# A lower bound from separate bonds, with squares for the couplings between them: two C–O π bonds and one lone pair of Ni(CO)₄

Ni(CO)₄, tetrahedral at the metal. Bond lengths in Å: C8–O9 1.15. We keep 6 electrons in 5 atom-centred combinations of RHF/6-31G orbitals, and freeze the other 78. They are 1 = sp(O9), 2 = p(C8), 3 = p(O9), 4 = p′(C8), 5 = p′(O9). Only the Coulomb integrals (pp|qq) and the larger exchange integrals (pq|pq) are kept, and the mean field of the others is included in h.

H = Σ h_pq E_pq + ½ Σ (pq|rs) (E_pq E_rs − δ_qr E_ps), where E_pq = a†_p↑ a_q↑ + a†_p↓ a_q↓. It is defined by these rounded integrals, in units of 10 millihartree, with h_pq = h_qp and (pq|rs) = (qp|rs) = (rs|pq). Any others are zero.
h11 = −420, h22 = −220, h33 = −390, h44 = −220, h55 = −390, h23 = −19, h45 = −19
(11|11) = 90, (11|22) = 32, (11|33) = 76, (11|44) = 32, (11|55) = 76, (22|22) = 61, (22|33) = 37, (22|44) = 55, (22|55) = 36, (33|33) = 83, (33|44) = 36, (33|55) = 74, (44|44) = 61, (44|55) = 37, (55|55) = 83
(13|13) = 11, (15|15) = 11, (24|24) = 3, (35|35) = 4

Proved bounds are rounded outwards, the gaps between them come from the printed numbers, and a number after “at most” is rounded up. Means, estimates and other approximate numbers below are rounded one at a time, so a list of them can miss its exact total in the last digit, and one that shows as zero may just be small. The bounds and gains that are used to compare choices come from unrounded coefficients, so a proof with rounded ones can differ from them. Choices that are combined are tuned again together, so their gains do not simply add.

The aim is to bound the lowest energy E of 6 electrons from below, while solving nothing larger than two orbitals. Write E12 for E_pq with p = 1 and q = 2, n1 = E11, T12 = E12 + E21, d1 = n1 (n1 − 1)/2 for double occupation, and |X|² = X†X.

An exchange integral K = (pq|pq) contributes −½ K n_p n_q − 2K S_p·S_q + K P_pq to H, where S_p is the spin in orbital p and P_pq = (E_pq² + E_qp²)/2 moves a pair. Between fragments, count its first term as part of the Coulomb repulsion.

## Choosing the fragments

Keep together pairs of orbitals that form bonds in the Hartree–Fock state, and give each fragment the number of electrons that it has there, rounded:
A: orbital 1, with two electrons
B: orbitals 2 and 3, joined by h23 = −19, with two electrons
C: orbitals 4 and 5, joined by h45 = −19, with two electrons
Solving each bond in the mean field of the rest gives occupations near m = (2, 0.6, 1.4, 0.6, 1.4). The potential that these put on each orbital from the other fragments is (235.8, 146.5, 263.4, 146.5, 263.4). Measure each fragment's excess of electrons Q, and each bond's dipole D, from them:
QA = n1 − 2, QB = n2 + n3 − 2, QC = n4 + n5 − 2
DB = (n2 − n3)/2 + 0.4, DC = (n4 − n5)/2 + 0.4

Then, with the mean field's double counting as the constant,
H = −692.46 + HA + HB + HC + W − 22 S1·S3 + 11 P13 − 22 S1·S5 + 11 P15 − 6 S2·S4 + 3 P24 − 8 S3·S5 + 4 P35
HA = −184.2 n1 + 90 d1
HB = −73.5 n2 − 126.6 n3 + 61 d2 + 83 d3 + 37 n2 n3 − 19 T23
HC = −73.5 n4 − 126.6 n5 + 61 d4 + 83 d5 + 37 n4 n5 − 19 T45
W = 51.25 QA QB + 51.25 QA QC − 38.5 QA DB − 38.5 QA DC + 49.375 QB QC − 9.25 QB DC − 9.25 QC DB + 53.5 DB DC

## A trial state

Each bond's lowest singlet comes from a 3 × 3 matrix. With the electrons created in the order of their orbitals, up before down, the fragments' states are close to
φA = |2⟩, with ⟨HA⟩ ≈ −278.40
φB = 13|20⟩ + 36|↑↓⟩ − 36|↓↑⟩ + 50|02⟩, with ⟨HB⟩ ≈ −196.76 and ⟨DB²⟩ ≈ 0.31
φC = 13|20⟩ + 36|↑↓⟩ − 36|↓↑⟩ + 50|02⟩, with ⟨HC⟩ ≈ −196.76 and ⟨DC²⟩ ≈ 0.31
From the unrounded means, their product Φ has an energy of about −1364.28. Mixing in a little of what the couplings do to it, in amounts that are tuned numerically with the whole of H, gives
ψ = (1 − 0.41 DB DC) Φ
and summing exactly over its determinants shows that E ≤ −1366.74.

## A first bound

Each P_pq − 2 S_p·S_q is at least −1, as its two parts act on different occupations, so the exchange contributes at least −29. W has only cross terms, and since 2xy ≥ −x² − y², it becomes a sum of squares once enough of each Q² and D² is added. What is added is subtracted from that fragment's Hamiltonian. The amounts are tuned numerically. A Q² costs nothing so long as the fragment still prefers its own number of electrons, but a D² costs its mean value, so the tuning keeps those small.

Completing squares exactly, with the last Q eliminated, confirms that
W + 31 QA² + 36.6 QB² + 36.6 QC² + 28.6 DB² + 28.6 DC² ≥ 0.
Subtract from each fragment's Hamiltonian all the terms that were added for it to complete squares, and also μQ, with μ = −27, which changes nothing as the Q add up to zero. Its lowest levels with each number of electrons, rounded down, are then these.

| fragment | 0 | 1 | 2 | 3 | 4 |
| --- | --- | --- | --- | --- | --- |
| A | −178.00 | −242.20 | −278.40 | none | none |
| B | −204.98 | −199.66 | −206.57 | −194.92 | −205.18 |
| C | −204.98 | −199.66 | −206.57 | −194.92 | −205.18 |

Adding the lowest of each gives E ≥ −692.46 − 29 − 278.4 − 206.57 − 206.57 = −1413.

The lower bound is at most 46.26 below the upper bound. Evaluating each nonnegative part in ψ shows where that slack lies.

| part | slack |
| --- | --- |
| the bound on the exchange | 29.00 |
| the quadratic form | 14.12 |
| fragment A, above its lowest level | 0.00 |
| fragment B, above its lowest level | 1.56 |
| fragment C, above its lowest level | 1.56 |
| rounding of the total and of the rows above | 0.02 |

## What to improve

The couplings lower the energy from Φ to ψ by only about 2.46, as they act at second order, while this bound pays for them at first order. The cure is to use squares whose large part gives zero on Φ.

With the best coefficients, better squares would gain this much (computed, not proved).

| better squares for | gain |
| --- | --- |
| the exchange | 25.87 |
| the dipoles | 10.85 |

Treat the exchange and the dipoles. Together they could gain about 34.13.

Besides rounding, two things can make a proof fall short: its tuning leaves safety margins, and it doesn't split a coupling between two fragments if either unrounded part would be under a fifth of it.

## Squares for the exchange

The spin S_p of one orbital in a bond turns the bond's singlet into its triplet. So does the anti-Hermitian spin current S_pq − S_qp, where S_pq = ½ a_p† σ a_q with σ the Pauli matrices. A combination Y of the two annihilates the singlet if, apart from its sign, the current's coefficient is the covalent amplitude divided by the sum of the ionic ones. Rounding that gives
Y2 = S2 − 0.57(S23 − S32)
Y3 = S3 + 0.57(S23 − S32)
Y4 = S4 − 0.57(S45 − S54)
Y5 = S5 + 0.57(S45 − S54)

The spin of a filled or empty orbital gives zero on Φ as it is, so there Y_p = S_p. For a spin S_r in another fragment, summing over components, |α Y_p + ½ τ S_r|²/α = τ S_p·S_r + α |Y_p|² + (τ²/4α) S_r², and α can grow until an excited level of p's fragment comes down to its ground state. With tuned values, and rounding up,
−22 S1·S3 + 9.31|Y3|² + 13 S1² ≥ 0
−22 S1·S5 + 8.97|Y5|² + 13.5 S1² ≥ 0
−3 S2·S4 + 2.2|Y2|² + 1.03 S4² ≥ 0
−3 S2·S4 + 2.6|Y4|² + 0.87 S2² ≥ 0
−4 S3·S5 + 2.46|Y3|² + 1.63 S5² ≥ 0
−4 S3·S5 + 2.3|Y5|² + 1.74 S3² ≥ 0

Removing a pair from orbital p, with b_p = a_p↓ a_p↑, either starts from Q > 0 in its fragment or ends at Q < −1. With brackets for the projectors on these, and e_p = 1 − n_p + d_p for an empty orbital, the squares |α b_p [Q > 0] + τ b_q|²/α + |α′ b_p† [Q < −1] + τ b_q†|²/α′ give, after rounding up,
8 P13 + 7.44 e1 [QA < −1] + 8.61 e3 ≥ 0
3 P13 + 8.9 d3 [QB > 0] + 1.02 d1 + 20 e3 [QB < −1] + 0.45 e1 ≥ 0
8 P15 + 6.98 e1 [QA < −1] + 9.18 e5 ≥ 0
3 P15 + 8.5 d5 [QC > 0] + 1.06 d1 + 16 e5 [QC < −1] + 0.57 e1 ≥ 0
P24 + 1.3 d2 [QB > 0] + 0.77 d4 + 9.8 e2 [QB < −1] + 0.11 e4 ≥ 0
2 P24 + 2.53 d4 [QC > 0] + 1.59 d2 + 15 e4 [QC < −1] + 0.27 e2 ≥ 0
2 P35 + 5.4 d3 [QB > 0] + 0.75 d5 + 11 e3 [QB < −1] + 0.37 e5 ≥ 0
2 P35 + 5.1 d5 [QC > 0] + 0.79 d3 + 9.9 e5 [QC < −1] + 0.41 e3 ≥ 0

## Squares for the dispersion

Give half of each product of two dipoles to each of its bonds. The terms of W with a dipole are then Σ D V, where the fields are
VB = −38.5 QA − 9.25 QC + 26.75 DC
VC = −38.5 QA − 9.25 QB + 26.75 DB
D doesn't vanish on a bond's state φ, but the anti-Hermitian current E_pq − E_qp excites φ in nearly the same way. So R = D + y (E_pq − E_qp) nearly annihilates it, when y minimizes the length of Rφ:
RB = DB − 0.35(E23 − E32), with ⟨|RB|²⟩ ≈ 0.014 in φB
RC = DC − 0.35(E45 − E54), with ⟨|RC|²⟩ ≈ 0.014 in φC
The current drops out of the cross term of the square w |R + V/2w|² = w |R|² + D V + V²/4w, because it commutes with V. That replaces D V by −V²/4w, a polarization energy, and subtracts w |R|² from the bond's Hamiltonian. So w can grow until that brings one of the bond's other levels down to φ. Tuning all the coefficients together gives w = 31.8 for B and w = 31.9 for C. What is left of W is its terms with two Q, which we call W′.

## The improved bound

Completing squares exactly, with the last Q eliminated, confirms that
W′ − VB²/127.2 − VC²/127.6 + 55.9 QA² + 25.9 QB² + 25.8 QC² + 14.3 DB² + 14.3 DC² ≥ 0.
Subtract from each fragment's Hamiltonian all the terms that were added for it to complete squares, and also μQ, with μ = −20, which changes nothing as the Q add up to zero. Its lowest levels with each number of electrons, rounded down, are then these.

| fragment | 0 | 1 | 2 | 3 | 4 |
| --- | --- | --- | --- | --- | --- |
| A | −279.04 | −279.98 | −280.48 | none | none |
| B | −201.07 | −190.90 | −203.91 | −203.49 | −197.16 |
| C | −201.16 | −190.20 | −203.77 | −203.31 | −196.45 |

Adding the lowest of each gives E ≥ −692.46 − 280.48 − 203.91 − 203.77 = −1380.62.

The lower bound is at most 13.88 below the upper bound. Evaluating each nonnegative part in ψ shows where that slack lies.

| part | slack |
| --- | --- |
| the squares for S1·S3 | 0.06 |
| the squares for P13 | 1.33 |
| the squares for S1·S5 | 0.06 |
| the squares for P15 | 1.39 |
| the squares for S2·S4 | 0.74 |
| the squares for P24 | 0.26 |
| the squares for S3·S5 | 1.29 |
| the squares for P35 | 0.75 |
| the square with RB | 0.79 |
| the square with RC | 0.79 |
| the quadratic form | 5.54 |
| fragment A, above its lowest level | 0.00 |
| fragment B, above its lowest level | 0.46 |
| fragment C, above its lowest level | 0.40 |
| rounding of the total and of the rows above | 0.02 |

## Result

So −1380.62 ≤ E ≤ −1366.74 is proved for this Hamiltonian. The window is 13.88 wide (about 139 millihartree). Diagonalizing in floating point gives E ≈ −1367.08, which isn't part of the proof.

# The same method for two C–C π bonds and one C–H σ bond of propargyl alcohol with its C1–C2–C3 angle at 135°

Propargyl alcohol (C₃H₄O, SMILES C#CCO, with its heavy atoms numbered from the left), with its C1–C2–C3 angle set to 135°. Bond lengths in Å: C1–C2 1.20; C1–H5 1.05. We keep 6 electrons in 6 atom-centred combinations of RHF/cc-pVDZ orbitals, and freeze the other 24. They are 1 = sp(C1→H5), 2 = s(H5), 3 = p(C1), 4 = p(C2), 5 = p′(C1), 6 = p′(C2). Only the Coulomb integrals (pp|qq) and the larger exchange integrals (pq|pq) are kept, and the mean field of the others is included in h. Off-diagonal elements of h that are smaller than 20 millihartree are dropped.

H = Σ h_pq E_pq + ½ Σ (pq|rs) (E_pq E_rs − δ_qr E_ps), where E_pq = a†_p↑ a_q↑ + a†_p↓ a_q↓. It is defined by these rounded integrals, in units of 10 millihartree, with h_pq = h_qp and (pq|rs) = (qp|rs) = (rs|pq). Any others are zero.
h11 = −290, h22 = −207, h33 = −260, h44 = −219, h55 = −260, h66 = −216, h12 = −45, h34 = −18, h56 = −19
(11|11) = 85, (11|22) = 53, (11|33) = 63, (11|44) = 31, (11|55) = 62, (11|66) = 32, (22|22) = 83, (22|33) = 39, (22|44) = 21, (22|55) = 39, (22|66) = 22, (33|33) = 62, (33|44) = 35, (33|55) = 55, (33|66) = 35, (44|44) = 64, (44|55) = 34, (44|66) = 57, (55|55) = 61, (55|66) = 36, (66|66) = 64
(13|13) = 8, (15|15) = 8, (35|35) = 3, (46|46) = 4

The aim is to bound the lowest energy E of 6 electrons from below, while solving nothing larger than two orbitals.

## Choosing the fragments

Keep together pairs of orbitals that form bonds in the Hartree–Fock state, and give each fragment the number of electrons that it has there, rounded:
A: orbitals 1 and 2, joined by h12 = −45, with two electrons
B: orbitals 3 and 4, joined by h34 = −18, with two electrons
C: orbitals 5 and 6, joined by h56 = −19, with two electrons
Solving each bond in the mean field of the rest gives occupations near m = (1.2, 0.8, 0.9, 1.1, 1.1, 0.9). The potential that these put on each orbital from the other fragments is (179.8, 120.9, 192.35, 140.9, 186.35, 148). Measure each fragment's excess of electrons Q, and each bond's dipole D, from them:
QA = n1 + n2 − 2, QB = n3 + n4 − 2, QC = n5 + n6 − 2
DA = (n1 − n2)/2 − 0.2, DB = (n3 − n4)/2 + 0.1, DC = (n5 − n6)/2 − 0.1

Then, with the mean field's double counting as the constant,
H = −489.385 + HA + HB + HC + W − 16 S1·S3 + 8 P13 − 16 S1·S5 + 8 P15 − 6 S3·S5 + 3 P35 − 8 S4·S6 + 4 P46
HA = −110.2 n1 − 86.1 n2 + 85 d1 + 83 d2 + 53 n1 n2 − 45 T12
HB = −67.65 n3 − 78.1 n4 + 62 d3 + 64 d4 + 35 n3 n4 − 18 T34
HC = −73.65 n5 − 68 n6 + 61 d5 + 64 d6 + 36 n5 n6 − 19 T56
W = 37.5 QA QB + 37.75 QA QC + 23 QA DB + 21.5 QA DC + 44.375 QB QC + 15 QB DA − 1.25 QB DC + 14.5 QC DA − 0.25 QC DB + 10 DA DB + 9 DA DC + 39.5 DB DC

## A trial state

Each bond's lowest singlet comes from a 3 × 3 matrix. With the electrons created in the order of their orbitals, up before down, the fragments' states are close to
φA = 50|20⟩ + 48|↑↓⟩ − 48|↓↑⟩ + 32|02⟩, with ⟨HA⟩ ≈ −221.18 and ⟨DA²⟩ ≈ 0.40
φB = 29|20⟩ + 50|↑↓⟩ − 50|↓↑⟩ + 41|02⟩, with ⟨HB⟩ ≈ −135.92 and ⟨DB²⟩ ≈ 0.32
φC = 41|20⟩ + 50|↑↓⟩ − 50|↓↑⟩ + 31|02⟩, with ⟨HC⟩ ≈ −132.96 and ⟨DC²⟩ ≈ 0.34
From the unrounded means, their product Φ has an energy of about −979.44. Mixing in a little of what the couplings do to it, in amounts that are tuned numerically with the whole of H, gives
ψ = (1 − 0.05 DA DB − 0.04 DA DC − 0.31 DB DC) Φ
and summing exactly over its determinants shows that E ≤ −981.09.

## A first bound

Each P_pq − 2 S_p·S_q is at least −1, as its two parts act on different occupations, so the exchange contributes at least −23.

Completing squares exactly, with the last Q eliminated, confirms that
W + 53.7 QA² + 30.8 QB² + 32.6 QC² + 4 DA² + 21.4 DB² + 18.3 DC² ≥ 0.
Subtract from each fragment's Hamiltonian all the terms that were added for it to complete squares, and also μQ, with μ = −3, which changes nothing as the Q add up to zero. Its lowest levels with each number of electrons, rounded down, are then these.

| fragment | 0 | 1 | 2 | 3 | 4 |
| --- | --- | --- | --- | --- | --- |
| A | −220.96 | −202.40 | −222.85 | −202.47 | −221.56 |
| B | −129.42 | −130.51 | −144.13 | −137.11 | −142.92 |
| C | −136.59 | −130.21 | −140.09 | −131.50 | −138.89 |

Adding the lowest of each gives E ≥ −489.385 − 23 − 222.85 − 144.13 − 140.09 = −1019.455.

The lower bound is at most 38.37 below the upper bound.

| part | slack |
| --- | --- |
| the bound on the exchange | 23.00 |
| the quadratic form | 12.12 |
| fragment A, above its lowest level | 0.12 |
| fragment B, above its lowest level | 1.71 |
| fragment C, above its lowest level | 1.40 |
| rounding of the total and of the rows above | 0.02 |

## What to improve

The couplings lower the energy from Φ to ψ by only about 1.65, as they act at second order, while this bound pays for them at first order.

With the best coefficients, better squares would gain this much (computed, not proved).

| better squares for | gain |
| --- | --- |
| the exchange | 16.21 |
| the dipoles | 12.04 |

Treat the exchange and the dipoles. Together they could gain about 28.81.

## Squares for the exchange

The spin S_p of one orbital in a bond turns the bond's singlet into its triplet. So does the anti-Hermitian spin current S_pq − S_qp, where S_pq = ½ a_p† σ a_q with σ the Pauli matrices. A combination Y of the two annihilates the singlet if, apart from its sign, the current's coefficient is the covalent amplitude divided by the sum of the ionic ones. Rounding that gives
Y1 = S1 − 0.59(S12 − S21)
Y3 = S3 − 0.71(S34 − S43)
Y6 = S6 + 0.69(S56 − S65)

With tuned values, and rounding up,
−16 S1·S3 + 29.5|Y1|² + 2.17 S3² ≥ 0
−16 S1·S5 + 31.5|Y1|² + 2.04 S5² ≥ 0
−6 S3·S5 + 7.2|Y3|² + 1.25 S5² ≥ 0
−8 S4·S6 + 9.28|Y6|² + 1.73 S4² ≥ 0

Removing a pair from orbital p, with b_p = a_p↓ a_p↑, either starts from Q > 0 in its fragment or ends at Q < −1. With brackets for the projectors on these, and e_p = 1 − n_p + d_p for an empty orbital, the squares |α b_p [Q > 0] + τ b_q|²/α + |α′ b_p† [Q < −1] + τ b_q†|²/α′ give
4 P13 + 12 d1 [QA > 0] + 1.34 d3 + 21 e1 [QA < −1] + 0.77 e3 ≥ 0
4 P13 + 14 d3 [QB > 0] + 1.15 d1 + 30 e3 [QB < −1] + 0.54 e1 ≥ 0
6 P15 + 28 d1 [QA > 0] + 1.29 d5 + 27 e1 [QA < −1] + 1.34 e5 ≥ 0
2 P15 + 7.8 d5 [QC > 0] + 0.52 d1 + 8.6 e5 [QC < −1] + 0.47 e1 ≥ 0
3 P35 + 5.24 d5 [QC > 0] + 1.72 d3 + 23 e5 [QC < −1] + 0.4 e3 ≥ 0
P46 + 6.8 d4 [QB > 0] + 0.15 d6 + 7.1 e4 [QB < −1] + 0.15 e6 ≥ 0
3 P46 + 18 d6 [QC > 0] + 0.5 d4 + 6.6 e6 [QC < −1] + 1.37 e4 ≥ 0

## Squares for the dispersion

The terms of W with a dipole are then Σ D V, where the fields are
VA = 15 QB + 14.5 QC + 5 DB + 4.5 DC
VB = 23 QA − 0.25 QC + 5 DA + 19.75 DC
VC = 21.5 QA − 1.25 QB + 4.5 DA + 19.75 DB
D doesn't vanish on a bond's state φ, but the anti-Hermitian current E_pq − E_qp excites φ in nearly the same way. So R = D + y (E_pq − E_qp) nearly annihilates it, when y minimizes the length of Rφ:
RA = DA − 0.41(E12 − E21), with ⟨|RA|²⟩ ≈ 0.001 in φA
RB = DB − 0.35(E34 − E43), with ⟨|RB|²⟩ ≈ 0.002 in φB
RC = DC − 0.36(E56 − E65), with ⟨|RC|²⟩ ≈ 0.001 in φC
Tuning all the coefficients together gives w = 11.1 for A, w = 31.9 for B and w = 31.7 for C.

## The improved bound

Completing squares exactly, with the last Q eliminated, confirms that
W′ − VA²/44.4 − VB²/127.6 − VC²/126.8 + 40.9 QA² + 22.6 QB² + 21.9 QC² + 2.8 DA² + 5.7 DB² + 5.6 DC² ≥ 0.
Subtract from each fragment's Hamiltonian all the terms that were added for it to complete squares, and also μQ, with μ = −4, which changes nothing as the Q add up to zero. Its lowest levels with each number of electrons, rounded down, are then these.

| fragment | 0 | 1 | 2 | 3 | 4 |
| --- | --- | --- | --- | --- | --- |
| A | −221.17 | −222.64 | −223.19 | −221.72 | −210.43 |
| B | −138.42 | −124.67 | −140.98 | −140.36 | −132.64 |
| C | −135.67 | −123.98 | −137.31 | −136.89 | −126.76 |

Adding the lowest of each gives E ≥ −489.385 − 223.19 − 140.98 − 137.31 = −990.865.

The lower bound is at most 9.78 below the upper bound.

| part | slack |
| --- | --- |
| the squares for S1·S3 | 1.07 |
| the squares for P13 | 0.75 |
| the squares for S1·S5 | 0.99 |
| the squares for P15 | 0.68 |
| the squares for S3·S5 | 0.61 |
| the squares for P35 | 0.29 |
| the squares for S4·S6 | 0.86 |
| the squares for P46 | 0.32 |
| the square with RA | 0.20 |
| the square with RB | 0.30 |
| the square with RC | 0.24 |
| the quadratic form | 2.47 |
| fragment A, above its lowest level | 0.27 |
| fragment B, above its lowest level | 0.36 |
| fragment C, above its lowest level | 0.33 |
| rounding of the total and of the rows above | 0.04 |

## Result

So, rounding outwards, −990.87 ≤ E ≤ −981.09 is proved for this Hamiltonian. The window is 9.78 wide (about 98 millihartree). Diagonalizing in floating point gives E ≈ −982.06, which isn't part of the proof.